Ground-state bootstrap of two coupled Kerr oscillators

Bosonic modes a and b have, with no cut-off on the number of quanta,
  H = a†²a² − a†a + b†²b² − b†b + (a†b† + ab).
Bound its lowest eigenvalue E₀ on both sides.

Bounds, including derived ones, are rounded outwards (lower ones down, upper ones up). Widths and growth factors come from the printed numbers, and keep two significant digits.

H conserves a†a − b†b. Means are taken in a ground state, averaged over all phase rotations that fix H, (a, b) → (b, a) and complex conjugation, so they are real. The equations of motion are
  [a, H] = 2a†a² − a + b†
  [b, H] = 2b†b² + a† − b
Stationarity, ⟨[O, H]⟩ = 0, gives
  O = ab: 2⟨a†a²b⟩ + 2⟨b†ab²⟩ + ⟨a†a⟩ − 2⟨ab⟩ + ⟨b†b⟩ + 1 = 0
No operator lowers the ground energy, so ⟨O†[H, O]⟩ ≥ 0:
  O = a: −2⟨a†²a²⟩ + ⟨a†a⟩ − ⟨ab⟩ ≥ 0
  O = a†: 2⟨a†²a²⟩ + 3⟨a†a⟩ + ⟨ab⟩ − 1 ≥ 0
  O = a†a: −⟨ab⟩ ≥ 0
  O = a†b: 2⟨a†²b†a²b⟩ − 2⟨a†b†²ab²⟩ − ⟨a†a²b⟩ + 4⟨a†b†ab⟩ + ⟨b†ab²⟩ − 2⟨b†²b²⟩ − 2⟨ab⟩ ≥ 0

For a short certificate, H equals −3.83 + Σ v†Gv, where the positive pivots of G's Gaussian elimination show that it is a sum of squares:
  v = (ab, b†b, a†a, a†b†, 1), G = [0.283, −0.3036, −0.2228, −0.088, 1.01; −0.3036, 0.663, −0.2594, 0.0476, −0.9494; −0.2228, −0.2594, 0.9763, 0.155, −1.05495; −0.088, 0.0476, 0.155, 0.0388, −0.3482; 1.01, −0.9494, −1.05495, −0.3482, 3.7438], pivots ≈ 0.28, 0.34, 0.064, 6.8×10⁻⁴, 0.027
    v†Gv = 0.9763a†²a² − 0.0678(a†²b†a + a†a²b) − 0.088(a†²b†² + a²b²) − 0.197a†b†ab − 0.256(a†b†²b + b†ab²) + 0.663b†²b² − 1.0948a†a + 0.8644(a†b† + ab) − 1.197b†b + 3.7826
  v = (b², a†b, a†²), G = [0.337, 0.256, 0.088; 0.256, 0.197, 0.0678; 0.088, 0.0678, 0.0237], pivots ≈ 0.34, 0.0025, 3.6×10⁻⁴
    v†Gv = 0.0237a†²a² + 0.0678(a†²b†a + a†a²b) + 0.088(a†²b†² + a²b²) + 0.197a†b†ab + 0.256(a†b†²b + b†ab²) + 0.337b†²b² + 0.0948a†a + 0.1356(a†b† + ab) + 0.197b†b + 0.0474
So E₀ ≥ −3.83.

By themselves, squares O†O with O above degree 2 add nothing, since their leading terms can't cancel. They count in the rows that impose both ⟨O†O⟩ ≥ 0 and ⟨O†[H, O]⟩ ≥ 0. The table has the least and greatest ⟨H⟩ that the constraints allow, for all O up to a degree, from exactly checked semidefinite duals. The width between them is relative to 1.74, the best upper bound's gain over the best coherent state, whose energy is about −2.

constraints | free moments | lower | upper | width | seconds
squares only | 6 | −3.781 | none | — | 0.03
both, degree 2 | 8 | −3.781 | −1.42 | 1.4 | 0.07
both, degree 3 | 13 | −3.771 | −2.99 | 0.45 | 0.1
both, degree 4 | 19 | −3.736118 | −3.62 | 0.067 | 0.3
both, degree 5 | 26 | −3.73606798 | −3.73606797 | 5.7×10⁻⁹ | 0.9

A trial state with 30 oscillator states a mode gives E₀ ≤ −3.73606797. With constraints left out at degree 4, each bound's distance from the opposite end of the best interval, [−3.73606798, −3.73606797], grows by the factor in brackets:

restriction | lower | upper
O above degree 2 only annihilates | −3.769 (×660) | −2.50 (×11)
O above degree 2 has at most one creation operator | −3.752 (×320) | −3.23 (×4.4)
no O above degree 2 mixes modes | −3.753 (×340) | −1.82 (×17)
⟨O†[H, O]⟩ ≥ 0 only to degree 3, stationarity kept | −3.736118 (×1.0) | −3.62 (×1.0)
⟨O†O⟩ only to degree 3 | −3.757 (×420) | −3.46 (×2.4)

With ⟨H⟩ at most the trial state's energy, the constraints bound other means, beside uncertified values.

mean of | certified at degree 4 | an optimum with squares only
a†a | [1.35732, 1.35738] | 1.40
a†²a² | [0.88362, 0.88377] | 0.91
a†b† + ab | [−2.78886, −2.78866] | −2.80
a†b†ab | [2.24095, 2.24113] | 2.30

The best coherent state, rounded to a = −1 and b = 1, gives E₀ ≤ −2.000. On the Fock states |0, 0⟩, |1, 1⟩, |2, 2⟩, |3, 3⟩, |4, 4⟩,
  H = [0, 1, 0, 0, 0; 1, −2, 2, 0, 0; 0, 2, 0, 3, 0; 0, 0, 3, 6, 4; 0, 0, 0, 4, 16],
and the vector (−0.27, 1, −0.73, 0.25, −0.05) gives E₀ ≤ −3.7347. The ratio ⟨a†²a²⟩/⟨a†a⟩² is in [0.4795, 0.4798], so the number distribution is narrower than Poisson's. The covariance of a†a and b†b is positive, in [0.39846, 0.39882].